A bulk donor with Rashba coupling, in an in-plane Zeeman field

In effective atomic units, H = ½p² + 0.4(σ_xp_y − σ_yp_x) − σ_x − 1/r, with Pauli matrices σ. Enclose E, the lowest level with even parity under x → −x combined with σ_x and even parity in z, in the 3D continuum.

Bounds are rounded outwards (lower ones down, upper ones up), and each ε up to which W ≥ 0 is proved is rounded down. Gaps and percentages come from the printed numbers.

Without the attraction, H₀ has the lowest band ½p² − √((0.4p_y − 1)² + (0.4p_x)²). At its minimum the spin lies along the field, and the energy is E₀ = −0.4²/2 − 1 = −1.08. Below, a label (m, spin) stands for its normalized projection on the mirror sector, so that m = 0 with ↑ has the spinor (|↑⟩ + |↓⟩)/√2.

Absorbing the coupling into a matrix gauge field costs at most (0.16 + 0.16)/2, so the diamagnetic inequality gives E ≥ −0.5 − 0.16 − 1 = −1.66. Giving 0.355p² to the attraction puts its lowest level in this sector, n = 1, at −0.5/0.71. Then the band of H₀ − 0.355p² starts at −0.4²/0.58 − 1 = −37/29. Together, E ≥ −1.9801. From above, the trial function e^(−λr) with nℓ, m, spin = 1s, 0, ↑ has ⟨H⟩ = 0.5λ² − λ − 1, and λ = 1 gives E ≤ −1.5.

To prove E ≥ ε, show that H − ε has no negative eigenvalue. For a share t of the kinetic energy, write H − ε = [t(p² + λ²)/2 − 1/r] + W. The bracket is diagonal in the Sturmians, which are Coulomb functions with the common exponent λ and ⟨1/r⟩ = 1. Its entries are tλn − 1, with n = radial nodes + ℓ + 1, so only the first few are negative. If W ≥ 0, then W ≥ WP(PWP)⁻¹PW for any projector P (Aronszajn), and with P on a few Sturmians that leaves a finite matrix. For one function φ, with w = ⟨s, Wφ⟩ on each Sturmian s, the determinant changes sign, so that one negative eigenvalue is lifted, if ⟨φ, Wφ⟩ + Σw²/(tλn − 1) < 0. Sturmians left out of a table have w = 0.

Take t = 0.64, λ = 1.2 and ε = −1.687. Then the band of H₀ − 0.32p² starts at −0.4²/0.72 − 1 = −11/9. That is at least ε + tλ²/2 = −1.2262, so W ≥ 0. For the single Sturmian φ with nℓ, m, spin = 1s, 0, ↑,
  Wφ = [0.432/r + 0.967 + 0.4(σ_xp_y − σ_yp_x) − σ_x]φ.
The table has each operator's element between s and φ at λ = 1. By scaling, w is their sum with the weights 0.967/1.2 ≈ 0.80583, 0.4 and −1/1.2 ≈ −0.83333, plus 0.432 for s = φ.
s (nℓ, m, spin) | overlap | σ_xp_y − σ_yp_x | σ_x | w | tλn − 1 | w²/(tλn − 1)
1s, 0, ↑ | 1 | 0 | 1 | 0.4045 | −0.232 | −0.7053
2s, 0, ↑ | −√2/2 | 0 | −√2/2 | 0.01945 | 0.536 | 7.1e-4
2p, 1, ↓ | 0 | −1 | 0 | −0.4000 | 0.536 | 0.2985
The last column and ⟨φ, Wφ⟩ = 0.4045 add up to −0.0016 < 0. That lifts the bracket's only negative entry, so E ≥ −1.687.

A mixture φ = Σ c·s does better, at t = 0.51, λ = 1.3 and ε = −1.609. Then the band of H₀ − 0.255p² starts at −0.4²/0.98 − 1 = −57/49. That covers ε + tλ²/2 = −1.17805. With ⟨X⟩ for ⟨s, Xφ⟩ at λ = 1.3,
  w = ⟨s, Wφ⟩ = 0.637·n·c + 0.764⟨1⟩ + 0.4⟨σ_xp_y − σ_yp_x⟩ − ⟨σ_x⟩.
s (nℓ, m, spin) | c | ⟨1⟩ | ⟨σ_xp_y − σ_yp_x⟩ | ⟨σ_x⟩ | w | tλn − 1 | w²/(tλn − 1)
1s, 0, ↑ | 10 | 8.2362 | −2.0000 | 8.2362 | 3.6263 | −0.337 | −39.021
2s, 0, ↑ | −1 | −6.9777 | 0 | −6.9777 | 0.37274 | 0.326 | 0.42618
2p, 1, ↑ | 1 | 1.53846 | 0 | 3.07692 | −0.62754 | 0.326 | 1.2080
2p, 1, ↓ | 2 | 3.07692 | −10.0000 | 1.53846 | −0.63969 | 0.326 | 1.2552
3s, 0, ↑ | 0 | 0.94211 | 1.1547 | 0.94211 | 0.23954 | 0.989 | 0.0580
3p, 1, ↑ | 0 | −0.769231 | 0 | −1.53846 | 0.95077 | 0.989 | 0.91402
3p, 1, ↓ | 0 | −1.53846 | 1.41421 | −0.769231 | 0.15953 | 0.989 | 0.0257
3d, 2, ↓ | 0 | 0 | −2.0000 | 0 | −0.80000 | 0.989 | 0.64712
3d, 0, ↑ | 0 | 0 | −1.6330 | 0 | −0.65320 | 0.989 | 0.43142
Here Σ cw = 33.98 and the last column sums to −34.06. Their total is negative, so E ≥ −1.609.

Now P takes all Sturmians with n ≤ N. The upper bound is Rayleigh–Ritz's in the same shells, with its own λ, and both are checked in interval arithmetic.
N | functions | λ | t | lower | upper | gap/binding | seconds, given λ
1 | 1 | 1.2 | 0.64 | −1.687 | −1.500 | 0.36 | 0.009
2 | 4 | 1.3 | 0.51 | −1.6062 | −1.5886 | 0.034 | 0.009
3 | 10 | 1.3 | 0.51 | −1.59769 | −1.59646 | 0.0024 | 0.01
5 | 35 | 1.3 | 0.51 | −1.5972449 | −1.5972401 | 9.3e-6 | 0.01
7 | 84 | 1.3 | 0.51 | −1.597243329 | −1.597243312 | 3.3e-8 | 0.02
The binding energy obeys 0.517243312 ≤ E₀ − E ≤ 0.517243329, and relative gaps use its lower end. The earlier lower bounds fall short of the best upper one by 12% (diamagnetic inequality), 74% (shared kinetic energy), 17% (one-function projection) and 2.3% (mixture).

Perturbation theory from −1/2 adds −1 at first order, and −0.16 (ℓ = 1) at second order. Its total, −1.6600, is below the best lower bound by 12% of the binding energy.

At N = 3 and λ = 1.3, a small t leaves more Sturmians with tλn < 1, and a large t makes W ≥ 0 fail sooner:
t | 1/(tλ) | W ≥ 0 is proved up to ε = | lower
0.05 | 15.4 | −1.1265 | none found
0.1 | 7.69 | −1.1734 | none found
0.3 | 2.56 | −1.3678 | −1.6007
0.51 | 1.51 | −1.5943 | −1.59769
0.75 | 1.03 | −1.9538 | −1.954

The best Ritz function's moments (uncertified), with the first trial's in brackets, are ⟨1/r⟩ ≈ 1.03 (1.00), ⟨r⟩ ≈ 1.46 (1.50), ⟨σ_xp_y − σ_yp_x⟩ ≈ −0.482 (0) and ⟨σ_x⟩ ≈ 0.988 (1.00). The weights of ℓ = 0, 1 and 2 are 0.8643, 0.1278 and 0.0075, with the rest at higher ℓ.

Other levels, bounded the same way:
sector | level | lower | upper | level − E ≥ | ≤
odd mirror parity, even in z | 1 | −1.21747 | −1.21746 | 0.37977 | 0.37979
even mirror parity, odd in z | 1 | −1.20846 | −1.20845 | 0.38878 | 0.38880
odd mirror parity, odd in z | 1 | −1.13918 | −1.13914 | 0.45806 | 0.45811

The sector's lowest level of H + gσ_x is concave in g, and its slope is the mean ⟨σ_x⟩. So the chords between lower bounds at ±g and E ≤ −1.597243312 enclose that mean.
g | lower at g | lower at −g | mean ≥ | ≤
0.3 | −1.301814596 | −1.894290807 | 0.9847 | 0.9902
0.03 | −1.567609643 | −1.626892422 | 0.98778 | 0.98831
0.003 | −1.594279251 | −1.600207562 | 0.988020 | 0.988084